A stack of two layers of electrons and holes

Fermions with the Coulomb interaction fill parallel planes, each with density 1/(πr_s²) and a neutralizing background in that plane, with no tunnelling. In Hartree units, we bound the ground-state energy per particle, ε, for d = 1, 2 and 5.

Layer | Height z | Charge | r_s | Flavours | Principal masses
1 | 0 | −1 | 2 | 2 | 1, 5
2 | d | 1 | 2 | 1 | 1

Bounds on ε are rounded outwards (lower ones down, upper ones up). Gaps and the trial's gain come from the printed numbers.

A layer with ν flavours has kinetic energy at least t = 1/(ν m r_s²), and its Fermi sea has the exchange energy −8/(3π√ν r_s), with m the masses' geometric mean and exchange reduced by the ellipse. From above, each layer is independently a sea, a polarized sea or a crystal (a polarized determinant of Gaussians on a triangular lattice). Let x be its share of the particles.

Layer | Share x | t | Exchange | Best state | Kinetic | Potential
1 | 1/2 | 0.0559 | −0.288 | polarized | 0.1118 | −0.4078
2 | 1/2 | 0.2500 | −0.424 | sea | 0.2500 | −0.4244
So Σxt = 0.1530 and ε ≤ −0.235.

From below (Onsager, Lieb–Narnhofer), smear each charge of layer i, and its background, over a ball of radius Rᵢ, and let zᵢⱼ be the layers' distances. By Newton's theorem that can only lower repulsion, and leaves attraction alone if Rᵢ + Rⱼ ≤ zᵢⱼ. The smeared energy is positive, once the self-energies 3x/(5R) are added. A sheet's potential is −2πn|z|, so unsmearing the backgrounds costs xᵢ⟨|zᵢⱼ + h − h′| − zᵢⱼ⟩/r_s,j² for each ordered pair of layers, h and h′ being heights in their balls. Within a layer that's 18xR/(35r_s²). For hollow shells 3/5 and 18/35 become 1/2 and 2/3.

d = 1 | 1 | 2
R | 0.5 | 0.5
R/r_s | 0.25 | 0.25
self-energy | 0.6000 | 0.6000
own background | 0.0321 | 0.0321
Opposite charges about touch for 1–2 (0.5 + 0.5 ≤ 1). No two layers' balls overlap. So ε ≥ 0.1530 − 1.2000 − 0.0642, which certifies −1.112.

d = 2 | 1 | 2
R | 1 | 1
R/r_s | 0.50 | 0.50
self-energy | 0.3000 | 0.3000
own background | 0.0643 | 0.0643
Opposite charges about touch for 1–2 (1 + 1 ≤ 2). No two layers' balls overlap. So ε ≥ 0.1530 − 0.6000 − 0.1286, which certifies −0.576.

d = 5 | 1 | 2
R | 2.2 | 2.2
R/r_s | 1.1 | 1.1
self-energy | 0.1364 | 0.1364
own background | 0.1414 | 0.1414
No two layers' balls overlap. So ε ≥ 0.1530 − 0.2728 − 0.2828, which certifies −0.403.

ε ≥ | d = 1 | d = 2 | d = 5
equal shells | −0.931 (R = 0.5) | −0.514 (R = 1) | −0.425 (R = 1.73)
unequal shells | −0.931 | −0.514 | −0.425
unequal balls | −1.112 | −0.576 | −0.403
best gap/0.388, the trial's gain over Σxt | 179% | 72% | 43%